Weighted cluster bounds for the infinite-U Hubbard model on the three-leg ladder at n = 4/9

Spin-½ electrons move on an infinite one-dimensional lattice with sites A, B and C in each cell, and the operators c are projected so that no site is doubly occupied. Each cell's bonds, with the far end's cell offset in brackets, are of three types:
  α (legs): A–A(1), C–C(1)
  β (legs): B–B(1)
  γ (rungs): A–B, B–C
Coordination numbers are 3 for A and C, and 4 for B.

  H = −Σ_bonds t T_ij,

with T_ij = Σ_σ (c†_iσ c_jσ + h.c.) and n_i = n_i↑ + n_i↓. Here t = 1. There are n = 4/9 electrons per site, or 4/3 per cell, and e is the ground-state energy per site. How well do clusters of 2 to 10 sites bound e from below?

Bounds are rounded outwards (lower ones down, upper ones up), and levels are rounded down unless marked “about”. Unless stated otherwise, gaps and percentages come from the printed numbers.

Single bonds. Sharing each site's terms equally among its bonds writes H − μ Σ n_i, with μ = −3, as a sum of two-site operators h.
  α, 2 per cell (1 = A, 2 = A): h = −T_12 + (n_1 + n_2). With N = 0 to 2 electrons the lowest levels are 0, 0 and 2.
  β, 1 per cell (1 = B, 2 = B): h = −T_12 + 0.75(n_1 + n_2). The levels are 0, −0.25 and 1.5.
  γ, 2 per cell (1 = A, 2 = B): h = −T_12 + n_1 + 0.75 n_2. The levels are 0, 0.875 − 0.125√65 ≥ −0.1328 and 1.75.
A cell has ⟨Σ n_i⟩ = 4/3, so e ≥ [2 × (0) − 0.25 + 2 × (−0.1328) − 3 × 4/3]/3 = −1.5052.

Upper bounds come from trial states. Uncorrelated sites, filled at random, have energy 0. A Fermi sea with one fixed spin direction on each site (a net spin of 0.22 per site) gives e ≤ −0.7404. Matrix-product states of bond dimension 16, 40 and 100 give e ≤ −0.7886, −0.8112 and −0.8192. A gap is the distance from a lower bound to −0.8192, relative to the energy 0.8192 gained over the uncorrelated sites.

Anderson's clusters. Averaging a ground state over the lattice's symmetries keeps its energy and gives equivalent terms equal means. The equivalent sites are A ~ C. So if a cluster operator h has the same total coefficient, for each type of term, as one cell of H − μ Σ n_i, then 3e − (4/3)μ = ⟨h⟩, which is at least the lowest level λ of h over all sectors of particle number and Sᶻ. Each bound has its own best μ, and a cluster's means refer to a mixture of the lowest states of h with the right density. Several clusters (I, II, …) may share h, and then their λ add. In equal sharing, each of them counts once for every symmetric copy that it has per cell. The table gives the lower bound on e when each total is shared equally, and when the shares are optimized. Sites are named by position, so B1 is site B of cell 1.
row | sites | shape | bonds | largest sector | equal weights | optimized | gap | seconds
(a) | A0 B0 A1; A0 B0 B1 | path; path | 1α 1γ; 1β 1γ | 6 | −1.2168 | −1.1900 | 45% | <0.1
(b) | A0 B0 A1 B1 | 4-ring | 1α 1β 2γ | 12 | −1.1270 | −1.1270 | 38% | <0.1
(c) | A0 B0 C0 A1 B1 | 4-ring, one dangling site | 1α 1β 3γ | 30 | −1.1583 | −1.1211 | 37% | 0.1
(d) | A0 B0 A1 B1 A2 | 4-ring, one dangling site | 2α 1β 2γ | 30 | −1.0668 | −1.0527 | 29% | 0.1
(e) | A0 B0 C0 A1 B1 C1 | two 4-rings | 2α 1β 4γ | 90 | −1.0640 | −1.0640 | 30% | <0.1
(f) | A0 A1 B1 A2 B2 A3 | 4-ring, two dangling sites | 3α 1β 2γ | 90 | −1.0289 | −1.0200 | 25% | 0.1
(g) | A0 B0 C0 A1 B1 C1 B2 | two 4-rings, one dangling site | 2α 2β 4γ | 210 | −1.0463 | −1.0341 | 26% | 0.3
(h) | A0 B0 A1 B1 C1 A2 B2 | two 4-rings, one dangling site | 2α 2β 4γ | 210 | −0.9637 | −0.9291 | 13% | 0.3
(i) | A0 B0 C0 A1 B1 C1 A2 B2 | three 4-rings | 3α 2β 5γ | 560 | −0.9634 | −0.9232 | 13% | 0.8
(j) | A0 B0 A1 B1 C1 A2 B2 A3 | two 4-rings, two dangling sites | 3α 2β 4γ | 560 | −0.9540 | −0.9184 | 12% | 0.6
(k) | A0 B0 C0 A1 B1 C1 A2 B2 C2 | four 4-rings | 4α 2β 6γ | 1680 | −0.9365 | −0.9086 | 11% | 0.7
(l) | A0 A1 B1 A2 B2 C2 A3 B3 A4 | two 4-rings, three dangling sites | 4α 2β 4γ | 1680 | −0.9491 | −0.9144 | 12% | 1
(m) | A0 B0 C0 A1 B1 C1 A2 B2 C2 B3 | four 4-rings, one dangling site | 4α 3β 6γ | 4200 | −0.9229 | −0.9000 | 9.9% | 7
With equal weights (c) and (g) each lose to some smaller cluster. Optimized, (j) with 8 sites beats every equal-weight row. At equal size, optimized (f) beats (e) and (j) beats (i) despite having fewer bonds.

Number the sites as listed, from 1. Row (a) has bonds α 13, γ 12 in I and β 23, γ 12 in II. Its optimized weights, at μ = −0.41, round to
  h on I = −2 T_13 − 1.34 T_12 + 0.64 n_1 + 0.25 n_3 − 0.12 n_2.
  h on II = −T_23 − 0.66 T_12 − 0.07 n_1 + 0.37 n_2 + 0.16 n_3.
With 0, 1, 2, … electrons the lowest levels are about 0.00, −2.041, −2.043, 0.77 on I; 0.00, −0.983, −0.980, 0.46 on II. The proved minima give e ≥ [−2.0430 − 0.9826 − 0.41 × 4/3]/3 ≥ −1.1908. A separate certificate, not shown, has less rounded coefficients, and its own minima over all particle numbers give −1.1900.

Row (d) has bonds α 13 35, β 24, γ 12 34. Its optimized weights, at μ = −0.15, round to
  h = −0.99 T_13 − 1.01 T_35 − T_24 − 0.45 T_12 − 1.55 T_34 − 0.02 n_1 + 0.45 n_3 − 0.13 n_5 − 0.01 n_2 + 0.16 n_4.
The levels are about 0.00, −2.11, −2.958, −2.958, −2.10, 0.45. The proved minimum gives e ≥ [−2.9581 − 0.15 × 4/3]/3 = −1.0527.

Row (f) has bonds α 12 24 46, β 35, γ 23 45. Its optimized weights, at μ = −0.47, round to
  h = −1.12(T_12 + T_46)/2 − 0.88 T_24 − T_35 − 2(T_23 + T_45)/2 + 0.14(n_1 + n_6)/2 + 0.8(n_2 + n_4)/2 + 0.47(n_3 + n_5)/2.
The levels are about 0.00, −1.71, −2.435, −2.432, −2.17, −0.92, 1.41. The proved minimum gives e ≥ [−2.4347 − 0.47 × 4/3]/3 ≥ −1.0205. A separate certificate with less rounded coefficients gives −1.0200.

Row (k) has bonds α 14 36 47 69, β 25 58, γ 12 23 45 56 78 89. In its certificate, at μ = −0.09, h is the sum over rows of the coefficient times the average of the operators.
operators | equal share | mean at equal shares (uncertified) | optimized coefficient, rounded
T_ij on γ bonds, total −2:
  T_12, T_23, T_78, T_89 | 2/3 | 0.54 | −0.48
  T_45, T_56 | 1/3 | 0.36 | −1.52
n_i on A and C, total 0.18:
  n_1, n_3, n_7, n_9 | 2/3 | 0.42 | −0.12
  n_4, n_6 | 1/3 | 0.48 | 0.3
n_i on B, total 0.09:
  n_2, n_8 | 2/3 | 0.47 | −0.07
  n_5 | 1/3 | 0.44 | 0.16
The terms that leave no choice add −2(T_14 + T_36 + T_47 + T_69)/4 − (T_25 + T_58)/2.
The levels are about 0.00, −1.35, −2.13, −2.51, −2.606, −2.603, −2.52, −2.08, −1.31, 0.27. The proved minimum gives e ≥ [−2.6061 − 0.09 × 4/3]/3 = −0.9087. A separate certificate with less rounded coefficients gives −0.9086. Equal weights let ⟨T_12⟩ exceed ⟨T_45⟩ by 0.18, and the optimum brings both to about 0.49.

Reweighting (k) gains 0.0279, or 24% of its gap at equal weights. By the unrounded bounds of separate runs, reweighting only T_ij gives 87% of that gain and only n_i gives 5%.

The gap 0.0894 of (k) splits among the terms of H by the difference of their uncertified means:
term | coefficient per site | mean in the bound | in the best trial state | part of the gap
T_ij on α bonds | −2/3 | 0.617 | 0.514 | 0.069
T_ij on β bonds | −1/3 | 0.518 | 0.420 | 0.033
T_ij on γ bonds | −2/3 | 0.486 | 0.505 | −0.013

Result: −0.9000 ≤ e ≤ −0.8192, a gap of 9.9%. The lower bound comes from row (m), by a separate certificate that is not shown. The best mean-field energy found, −0.7404, is too high by 0.0788 to 0.1596.